Is Seidl's plan optimal for two particles with a Gaussian repulsion?

On a continuous line, the unit cells from x = 0 to 5 have constant densities ρ = A 0.6, B 0.15, C 0.55, D 0.55, E 0.15. Pairs at distance d repel with w = exp(−d²/16). V is the least mean repulsion of any plan, a joint distribution of the 2 positions with density ρ.

Bounds on V are rounded outwards (lower ones down, upper ones up), and percentages come from the printed numbers. Numbers after “at least” are rounded down, and those after “within” up, as is the constant κ.

With ∫xρ = 4.5 and ∫x²ρ ≈ 13.87, the mean d² of a pair is at most 2(13.87 − 20.25/2) = 7.49, which would need a fixed centre of mass. As w is falling and convex in d², V ≥ 0.626.

The running totals of ρ are 0.6, 0.75, 1.3, 1.85, 2. Seidl's plan puts particles where they reach t and t + 1, for t uniform in (0, 1), moving linearly through
t | positions | repulsion, at the unrounded positions
0 | 0, 2.45 | 0.686
0.3 | 0.5, 3 | 0.677
0.6 | 1, 3.55 | 0.667
0.75 | 2, 3.82 | 0.813
0.85 | 2.18, 4 | 0.813
1 | 2.45, 5 | 0.667
Integrating over t gives V ≤ 0.709859. The plan would be optimal if w were convex in d, but w is concave below d ≈ 2.83. The tangent at d = 4.49 stays under w down to 0, and using it on that stretch makes w convex and gives V ≥ 0.626510. The two differ because neighbours come within 1.82.

A plan on cell centres becomes a continuous one, with the same distances, when all particles slide together across their cells. This one gives V ≤ 0.6858:
probability | cells | d | repulsion, rounded
0.55 | AD | 3 | 0.5698
0.05 | AE | 4 | 0.3679
0.05 | BC | 1 | 0.9394
0.1 | BE | 3 | 0.5698
0.25 | CC | 0 | 1.0000

For a lower bound, take any plan and round each coordinate up or down at random, independently and without bias, to a mesh of spacing h. That adds a variance of h²/6 on average, so if w″ ≤ κ the repulsion rises by at most κh²/6 for each pair. Here w″ peaks at d² = 24, and κ = 0.0558 suffices. Whatever the plan, each cell's weight goes equally to its ends, giving node occupations m. So for any potential u on the nodes, the rounded plan costs at least the mesh bound, Σmu + min(repulsion − Σu), minimized over all their configurations. For h = 1, with an optimal u rounded:
x = 0, 1, 2, 3, 4, 5: m = 0.3, 0.375, 0.35, 0.55, 0.35, 0.075; u = 0.0948, 0.2967, 0.4644, 0.4038, 0.2019, 0
Rounded down, Σmu is 0.59499 and the minimum is 0.07117, with particles at 0 and 4.

Finer meshes, with upper bounds from sliding plans across cells of side h (the best of which stands for V in gap/V), give
h | nodes | mesh bound | κh²/6, rounded up | V ≥ | V ≤ | gap/V | time
1 | 6 | 0.6661 | 0.0093 | 0.6568 | 0.6858 | 4.3% | 0.01 s
1/2 | 11 | 0.6737 | 0.0024 | 0.6713 | 0.6789 | 1.1% | 0.01 s
1/4 | 21 | 0.67535 | 0.00059 | 0.67476 | 0.67693 | 0.32% | 0.01 s
1/8 | 41 | 0.67581 | 0.00015 | 0.67566 | 0.67619 | 0.078% | 0.02 s
1/16 | 81 | 0.675932 | 0.000037 | 0.675895 | 0.676028 | 0.020% | 0.03 s
1/32 | 161 | 0.675955 | 0.000010 | 0.675945 | 0.675982 | 0.0055% | 0.07 s

In the finest mesh plan, particles can coincide, and the centre of mass has variance 0.12, against 0.49 in Seidl's. A particle's mean distance to its nearest neighbour, by its cell, is (uncertified)
cell | A | B | C | D | E
Seidl's plan | 2.50 | 2.18 | 2.28 | 2.30 | 2.18
mesh plan | 3.21 | 1.98 | 0.52 | 2.97 | 3.54

The best of these bounds are 0.675945 ≤ V ≤ 0.675982, so Seidl's plan is too high by at least 5.0%. Changing the range in w = exp(−d²/s), and taking the better of the mesh h = 1/16 and the bounds from Seidl's plan:
s | V ≥ | V ≤ | Seidl's plan | which is
1 | 0.008421 | 0.008422 | 0.008422 | optimal, as the tangent at d = 1.13 leaves w unchanged at all its distances
6.25 | 0.4123 | 0.4127 | 0.4203 | too high by at least 1.8%
42.25 | 0.8494 | 0.8495 | 0.8778 | too high by at least 3.3%
144 | 0.950952 | 0.950984 | 0.962406 | too high by at least 1.2%